Two-sided bounds on the ionization energies of [1.1.1]propellane

[1.1.1]Propellane, C₅H₆, has the SMILES C1C23CC12C3, whose order numbers its heavy atoms. The conformer taken has these (x, y, z) in Å and their images under x → −x and y → −y: C1 (0, 0, 1.30), C2 (0.79, 0, 0), C3 (0, −1.12, −0.65), H on C1 (0, −0.92, 1.88), H on C3 (0, −1.17, −1.74), H on C3 (0, −2.09, −0.15). Ĥ is the Coulomb Hamiltonian of 10 electrons (26 more are frozen) in 8 orbitals: 5b₂² 8a₁² 1a₂² 3b₁² 9a₁² of Hartree–Fock (RHF) in cc-pVDZ, and the span of their 3 most occupied MP2 natural virtuals. Its rounded integrals define a finite-basis problem, not the continuum one. Energies are in eV, with totals counted from E(RHF) = −192.707 Eh. The Fock levels are 5b₂ −14.00 (33% on H), 8a₁ −13.99 (33% on H), 1a₂ −12.06, 3b₁ −12.05 (37% on C1), 9a₁ −9.96, 4b₁ 6.42, 10a₁ 16.88 (31% on C1) and 6b₂ 16.91. Percentages are uncertified weights of orbitals on atoms (all H together) and, below, of vectors in excitations i → a of the RHF determinant (only the largest are listed).

ψ is the lowest of 318 ¹A₁ states (in C₂v). Bound the vertical ionization energies I₁ ≤ I₂ ≤ …, counted within each symmetry, to ²A₁, ²B₁ and ²A₂ states of C₅H₆⁺ in the same orbitals, with trial spaces of up to n + 1 holes and n particles (1h, 2h1p, …) and sharp floors under higher levels. Bounds are rounded outwards. Widths are taken from the printed bounds; other table entries, intermediate steps and diagnostics use unrounded values.

As exceptions, the intervals for I + ε and comparisons between bounds come from the printed numbers. In the tables, the Ritz value θ₁ is an upper bound, and so is rounded up.

A converged Temple bound fixes ψ's energy at −1.5675. Counted from there, Ritz values θ_j are upper bounds on I_j. Let W be the Gram matrix of their residuals, with W₁₁ = σ₁². Let β_m be level m + 1, rounded down after an untimed diagonalization and proved by a Cholesky factorization, so that I_(m+1) ≥ β_m. If θ_m < β_m, the eigenvalues of the m×m matrix θ_j δ_jk − W_jk/√((β_m − θ_j)(β_m − θ_k)) are lower bounds on I₁ to I_m (Lehmann; Temple for m = 1).

²A₁ has 594 states, beginning with 98% 9a₁ hole, 94% 8a₁ hole, 97% 3b₁ 9a₁ → 4b₁ and 73% 3b₁ 9a₁ → 4b₁, and β₁ = 13.82, β₂ = 19.52 and β₃ = 23.84. The bare 9a₁ hole has θ = 9.958 + 1.567, and 4.3% of its variance is from 2h1p terms; its largest part is 24% 3b₁ 9a₁² → 4b₁ 10a₁. At 3h2p, θ₁ = 10.757, θ₂ = 13.880, W₁₁ = 0.8110, W₂₂ = 3.468 and |W₁₂| = 0.0006392. Temple gives I₁ ≥ 10.757 − 0.8110/(13.82 − 10.757) ≈ 10.49. For m = 2 the diagonal is 10.757 − 0.8110/8.763 = 10.66 and 13.880 − 3.468/5.640 = 13.27, and the coupling 0.0006392/√(8.763×5.640) = 9.09×10⁻⁵, so I₁ ≥ 10.66 and I₂ ≥ 13.26.
space | size | ms | θ₁ | σ₁ | I₁ ≥ (m = 1) | I₁ ≥ (m = 2) | I₁ ≥ (m = 3) | I₂ without β₁
1h | 2 | 3 | 11.53 | 5.34 | −0.90 | 0.45 | – | [7.96, 15.56]
2h1p | 21 | 1 | 11.47 | 5.14 | 0.23 | 2.87 | 9.16 | [9.32, 15.31]
3h2p | 120 | 3 | 10.758 | 0.901 | 10.492 | 10.664 | 10.695 | [13.53, 13.89]
4h3p | 323 | 11 | 10.752 | 0.678 | 10.601 | 10.699 | 10.716 | [13.61, 13.86]
5h4p | 512 | 38 | 10.7452 | 0.0571 | 10.7440 | 10.7447 | 10.7448 | [13.8203, 13.8230]
At 2h1p, m = 3 is 4.9 times as tight as Temple.

²B₁ has 588 states, beginning with 94% 3b₁ hole, 93% 9a₁² → 4b₁, 98% 8a₁ 9a₁ → 4b₁ and 47% 3b₁² → 4b₁, and β₁ = 19.70, β₂ = 20.30 and β₃ = 22.48. The bare 3b₁ hole has θ = 12.046 + 1.567, and 13% of its variance is from 2h1p terms; its largest part is 27% 1a₂ 3b₁ 9a₁ → 4b₁ 6b₂. At 2h1p, Temple gives I₁ ≥ 13.278 − 6.514²/(19.70 − 13.278) ≈ 6.67.
space | size | ms | θ₁ | σ₁ | I₁ ≥ (m = 1) | I₁ ≥ (m = 2) | I₁ ≥ (m = 3)
1h | 1 | 0.9 | 13.62 | 7.20 | 5.09 | – | –
2h1p | 20 | 2 | 13.28 | 6.51 | 6.67 | 0.65 | 8.66
3h2p | 117 | 4 | 12.04 | 1.67 | 11.66 | 7.64 | 11.76
4h3p | 320 | 10 | 12.01 | 1.12 | 11.83 | 11.85 | 11.88
5h4p | 506 | 30 | 11.9835 | 0.176 | 11.9794 | 11.9797 | 11.9804
6h5p | 578 | 42 | 11.9831 | 0.0339 | 11.9829 | 11.9829 | 11.9829
At 2h1p, m = 3 is 1.4 times as tight as Temple. At 3h2p, m = 2 is 12 times looser than Temple.

²A₂ has 582 states, beginning with 94% 1a₂ hole, 98% 5b₂ 9a₁ → 4b₁, 93% 1a₂ 3b₁ → 4b₁ and 96% 1a₂ 3b₁ → 4b₁, and β₁ = 20.32, β₂ = 22.46 and β₃ = 22.57. The bare 1a₂ hole has θ = 12.057 + 1.567, and 13% of its variance is from 2h1p terms; its largest part is 27% 1a₂ 3b₁ 9a₁ → 4b₁ 10a₁. At 2h1p, Temple gives I₁ ≥ 13.286 − 6.513²/(20.32 − 13.286) ≈ 7.25.
space | size | ms | θ₁ | σ₁ | I₁ ≥ (m = 1) | I₁ ≥ (m = 2) | I₁ ≥ (m = 3)
1h | 1 | 2 | 13.63 | 7.21 | 5.86 | – | –
2h1p | 19 | 2 | 13.29 | 6.51 | 7.25 | 8.65 | –
3h2p | 116 | 4 | 12.04 | 1.67 | 11.70 | 11.77 | –
4h3p | 317 | 11 | 12.02 | 1.12 | 11.85 | 11.89 | 11.88
5h4p | 503 | 31 | 11.9920 | 0.177 | 11.9881 | 11.9889 | 11.9889
6h5p | 572 | 40 | 11.9916 | 0.0341 | 11.9914 | 11.9914 | 11.9914
At 4h3p, m = 2 is 1.3 times as tight as Temple.

The best bounds, including those from β, compare with Koopmans' theorem (ε is the Fock level, as rounded) as follows, for the distinct tabulated levels enclosed to within 2 eV:
state | largest part | I | width/I | Koopmans' −ε | I + ε
1 ²A₁ | 98% 9a₁ hole | [10.7448, 10.7452] | 0.0037% | 9.96 | [0.7848, 0.7852]
1 ²B₁ | 94% 3b₁ hole | [11.9829, 11.9831] | 0.0017% | 12.05 | [−0.0671, −0.0669]
1 ²A₂ | 94% 1a₂ hole | [11.9914, 11.9916] | 0.0017% | 12.06 | [−0.0686, −0.0684]
2 ²A₁ | 94% 8a₁ hole | [13.8203, 13.8230] | 0.020% | 13.99 | [−0.1697, −0.1670]